Local energies for hard-core bosons on a graph of eight sites and nine bonds

The bonds ⟨ij⟩ are 1–2, 2–3, 3–4, 3–5, 4–5, 4–6, 5–6, 6–7, 7–8. N bosons, at most one to a site, have H = Σ [V nᵢnⱼ − t(bᵢ†bⱼ + bⱼ†bᵢ)]. Enclose the lowest eigenvalue E₀ for
  (a) N = 2; t = 2 on 4–5 and 1 elsewhere; V = −1 on 4–5, 2 on 2–3, 6–7 and 3 elsewhere
  (b) N = 2; t = 2 on 4–5 and 1 elsewhere; V = −2 on 2–3, 4–5, 6–7 and 8 elsewhere

Bounds are rounded outwards (lower ones down, upper ones up). Percentages come from the rounded numbers as printed.

(a) No off-diagonal element is positive, so by Perron–Frobenius some ground state is nonnegative and has every symmetry. Up to the site permutations (4 5) and (1 8)(2 7)(3 6), the amplitudes (with their weights) are ψ₁ on 11000000 (2), ψ₂ on 10100000 (2), ψ₃ on 10010000 (4), ψ₄ on 10000100 (2), ψ₅ on 10000010 (2), ψ₆ on 10000001 (1), ψ₇ on 01100000 (2), ψ₈ on 01010000 (4), ψ₉ on 01000100 (2), ψ₁₀ on 01000010 (1), ψ₁₁ on 00110000 (4), ψ₁₂ on 00100100 (1), ψ₁₃ on 00011000 (1). The weight w counts the configurations that share an amplitude. H is symmetric for the squared norm Σ wψ², and ⟨H⟩ = Σ wψ(Hψ)/Σ wψ². On the amplitudes, H acts as
  (Hψ)₁ = 3ψ₁ − ψ₂
  (Hψ)₂ = −ψ₁ − 2ψ₃ − ψ₇
  (Hψ)₃ = −ψ₂ − 2ψ₃ − ψ₄ − ψ₈
  (Hψ)₄ = −2ψ₃ − ψ₅ − ψ₉
  (Hψ)₅ = −ψ₄ − ψ₆ − ψ₁₀
  (Hψ)₆ = −2ψ₅
  (Hψ)₇ = −ψ₂ + 2ψ₇ − 2ψ₈
  (Hψ)₈ = −ψ₃ − ψ₇ − 2ψ₈ − ψ₉ − ψ₁₁
  (Hψ)₉ = −ψ₄ − 2ψ₈ − ψ₁₀ − ψ₁₂
  (Hψ)₁₀ = −2ψ₅ − 2ψ₉
  (Hψ)₁₁ = −ψ₈ + ψ₁₁ − ψ₁₂ − ψ₁₃
  (Hψ)₁₂ = −2ψ₉ − 4ψ₁₁
  (Hψ)₁₃ = −4ψ₁₁ − ψ₁₃
The row sums are 2, −4, −5, −4, −3, −2, −1, −6, −5, −4, −2, −6, −5, so E₀ ≥ −6 (Gershgorin).

For any positive ψ, the lowest level is a weighted average of the entry-by-entry ratios Hψ/ψ, as the overlap of ψ with that nonnegative ground state shows. So the least ratio is a lower bound (Barta), while ⟨H⟩ is an upper bound. ψ = (1, 3, 5, 4, 2, 1, 3, 6, 5, 3, 3, 5, 4) gives Hψ = (0, −14, −23, −17, −8, −4, −9, −28, −24, −14, −12, −22, −16), with ratios of about 0, −4.67, −4.6, −4.25, −4, −4, −3, −4.67, −4.8, −4.67, −4, −4.4, −4. The least gives E₀ ≥ −24/5 = −4.8, and ⟨H⟩ = (−84 − 460 − 136 − 32 − 4 − 54 − 672 − 240 − 42 − 144 − 110 − 64)/(2 + 18 + 100 + 32 + 8 + 1 + 18 + 144 + 50 + 9 + 36 + 25 + 16) = −2042/459 ≤ −4.4488.

ψ = (2, 8, 13, 10, 5, 3, 6, 15, 13, 8, 6, 11, 7) gives Hψ = (−2, −34, −59, −44, −21, −10, −26, −68, −59, −36, −27, −50, −31), with ratios of about −1, −4.25, −4.54, −4.4, −4.2, −3.33, −4.33, −4.53, −4.54, −4.5, −4.5, −4.55, −4.43. The least gives E₀ ≥ −50/11 ≥ −4.5455, and ⟨H⟩ = (−8 − 544 − 3068 − 880 − 210 − 30 − 312 − 4080 − 1534 − 288 − 648 − 550 − 217)/(8 + 128 + 676 + 200 + 50 + 9 + 72 + 900 + 338 + 64 + 144 + 121 + 49) = −399/89 ≤ −4.4831.

Hence −4.5455 ≤ E₀ ≤ −4.4831, a gap of 1.8% of the trial energy's depth below the best unsymmetrized configuration (at −1). Numerically (uncertified) E₀ ≈ −4.4922, so the lower bound has 85% of the slack.

(b) Now
  (Hψ)₁ = 8ψ₁ − ψ₂
  (Hψ)₂ = −ψ₁ − 2ψ₃ − ψ₇
  (Hψ)₃ = −ψ₂ − 2ψ₃ − ψ₄ − ψ₈
  (Hψ)₄ = −2ψ₃ − ψ₅ − ψ₉
  (Hψ)₅ = −ψ₄ − ψ₆ − ψ₁₀
  (Hψ)₆ = −2ψ₅
  (Hψ)₇ = −ψ₂ − 2ψ₇ − 2ψ₈
  (Hψ)₈ = −ψ₃ − ψ₇ − 2ψ₈ − ψ₉ − ψ₁₁
  (Hψ)₉ = −ψ₄ − 2ψ₈ − ψ₁₀ − ψ₁₂
  (Hψ)₁₀ = −2ψ₅ − 2ψ₉
  (Hψ)₁₁ = −ψ₈ + 6ψ₁₁ − ψ₁₂ − ψ₁₃
  (Hψ)₁₂ = −2ψ₉ − 4ψ₁₁
  (Hψ)₁₃ = −4ψ₁₁ − 2ψ₁₃
The row sums are 7, −4, −5, −4, −3, −2, −5, −6, −5, −4, 3, −6, −6, so E₀ ≥ −6.

ψ = (1, 3, 4, 3, 2, 1, 5, 5, 4, 3, 1, 3, 2) gives Hψ = (5, −14, −19, −14, −7, −4, −23, −24, −19, −12, −4, −12, −8), with ratios of about 5, −4.67, −4.75, −4.67, −3.5, −4, −4.6, −4.8, −4.75, −4, −4, −4, −4. The least gives E₀ ≥ −24/5 = −4.8, and ⟨H⟩ = (10 − 84 − 304 − 84 − 28 − 4 − 230 − 480 − 152 − 36 − 16 − 36 − 16)/(2 + 18 + 64 + 18 + 8 + 1 + 50 + 100 + 32 + 9 + 4 + 9 + 4) = −1460/319 ≤ −4.5768.

ψ = (1, 10, 14, 10, 5, 3, 17, 18, 14, 9, 3, 9, 5) gives Hψ = (−2, −46, −66, −47, −22, −10, −80, −84, −64, −38, −14, −40, −22), with ratios of about −2, −4.6, −4.71, −4.7, −4.4, −3.33, −4.71, −4.67, −4.57, −4.22, −4.67, −4.44, −4.4. The least gives E₀ ≥ −33/7 ≥ −4.7143, and ⟨H⟩ = (−4 − 920 − 3696 − 940 − 220 − 30 − 2720 − 6048 − 1792 − 342 − 168 − 360 − 110)/(2 + 200 + 784 + 200 + 50 + 9 + 578 + 1296 + 392 + 81 + 36 + 81 + 25) = −8675/1867 ≤ −4.6464.

Hence −4.7143 ≤ E₀ ≤ −4.6464, a gap of 2.6% of the trial energy's depth below the best unsymmetrized configuration (at −2). Numerically E₀ ≈ −4.6519, so the lower bound has 92% of the slack.